The low levels of LiH₁₂¹⁴⁺ as a capped hexagonal antiprism

Nuclei 1–6 (charge 1) are at height z = 0.25, 0.5 from the z axis, at azimuths 0°, 60°, …, 300°; nuclei 7–12 (charge 1) are at height z = −0.25, 0.5 from the z axis, at azimuths 30°, 90°, …, 330°; nucleus 13 (charge 3) is at (0,0,0.85). They are held fixed. An electron in ℝ³, at distances r₁, …, r₁₃ from them, has H = −½Δ − 1/r₁ − … − 1/r₁₂ − 3/r₁₃ in atomic units. Which levels lie below −9.245, and in what order?

Bounds are rounded outwards (lower ones down, upper ones up). Gaps come from the printed bounds, as does the estimate's percentage error, which is rounded down.

The point group C₆v makes the sites within {1–6} and {7–12} equivalent. Its 6 symmetry sectors are named here by a function that belongs to each, about the centroid, (s) being the invariant one and φ the azimuth; (x,y) and (xy) are 2-fold. The second level of (s) is called 2(s). One s orbital on each of the 13 sites spans 3×(s), 2×(x,y), 2×(xy), (cos 3φ) and (sin 3φ), and the 39 p orbitals span 5×(s), 7×(x,y), 6×(xy), 3×(cos 3φ), 3×(sin 3φ) and 2×(sin 6φ).

Charge 3 alone has shells at −9/2, −9/8 and −1/2, and the others add −12.6 at its site. First-order perturbation theory within each shell is uncertified, and its states needn't resemble the true ones. Matched to each sector's levels by rank, it puts 1(s) near −16.89, 2(s) near −11.03, 1(x,y) near −8.699, 3(s) near −6.826, 4(s) near −4.729, 2(x,y) near −4.561 and 1(xy) near −4.355.

By Birman–Schwinger, the levels below −(4.3)²/2 are as many as the eigenvalues above 4.3 of Σ ZᵢPᵢₙ/n, where Zᵢ is site i's charge and Pᵢₙ projects on its shell n of Sturmians (hydrogen orbitals with exponent 4.3) in the inner product of −½Δ + 9.245. Past shell N, replacing 1/n by 0 can only lower that count, and by 1/(N+1) only raise it. The larger count is finite once 15/(N+1) < 4.3, from N = 3 on. Interval arithmetic gives these numbers of levels in each sector, and of states in all:
N | (s) | (x,y) | (xy) | others | states | time
2 | ≥1 | ≥0 | ≥0 | ≥0 | ≥1 | 7 ms
3 | 2–6 | 1–4 | 0–2 | 0–2 | 4–20 | 30 ms
4 | 3–4 | 1–2 | 0–1 | 0 | 5–10 | 30 ms
6 | 4 | 2 | 1 | 0 | 10 | 80 ms
So exactly 10 states, not counting spin, lie below −9.245.

Moving the exponent from 4.3 until a count changes encloses each level E.
level | N=4 (0.1 s) | N=8 (0.4 s) | N=11 (2.4 s) | functions | last gap/(−E)
1(s) | [−20.25, −19.59] | [−20.122, −20.083] | [−20.114, −20.097] | 653 | 0.08%
2(s) | [−16.9, −14.4] | [−16.28, −16.11] | [−16.240, −16.173] | 653 | 0.4%
3(s) | [−12.7, −9.4] | [−11.92, −11.74] | [−11.874, −11.811] | 653 | 0.5%
4(s) | [−10.8, −8.5] | [−10.533, −10.499] | [−10.527, −10.515] | 653 | 0.1%
1(x,y) | [−15.3, −14.0] | [−15.177, −15.153] | [−15.1712, −15.1620] | 1098 | 0.06%
2(x,y) | [−11.0, −8.2] | [−10.636, −10.595] | [−10.629, −10.618] | 1098 | 0.1%
1(xy) | [−10.7, −8.1] | [−10.401, −10.368] | [−10.3949, −10.3865] | 1092 | 0.08%
Of 14 pairs of levels in different sectors, these columns order 8, 14 and 14. N = 11 proves 1(s) < 2(s) < 1(x,y) < 3(s) < 2(x,y) < 4(s) < 1(xy).

The first excitation, to 2(s), costs between 3.85 and 3.95. The first-order estimate wrongly puts 4(s) below 2(x,y). The estimate −4.355 for 1(xy) is at least 58% too high.

With all lengths times 2, N = 11 gives 1(s) in [−11.41, −11.25], 2(s) in [−10.59, −10.38], 1(x,y) in [−9.480, −9.466], 3(s) in [−8.71, −8.60], 2(x,y) in [−7.686, −7.666], 4(s) in [−7.2732, −7.2657] and 1(xy) in [−7.660, −7.641]. So on the way 4(s) crosses 1(xy).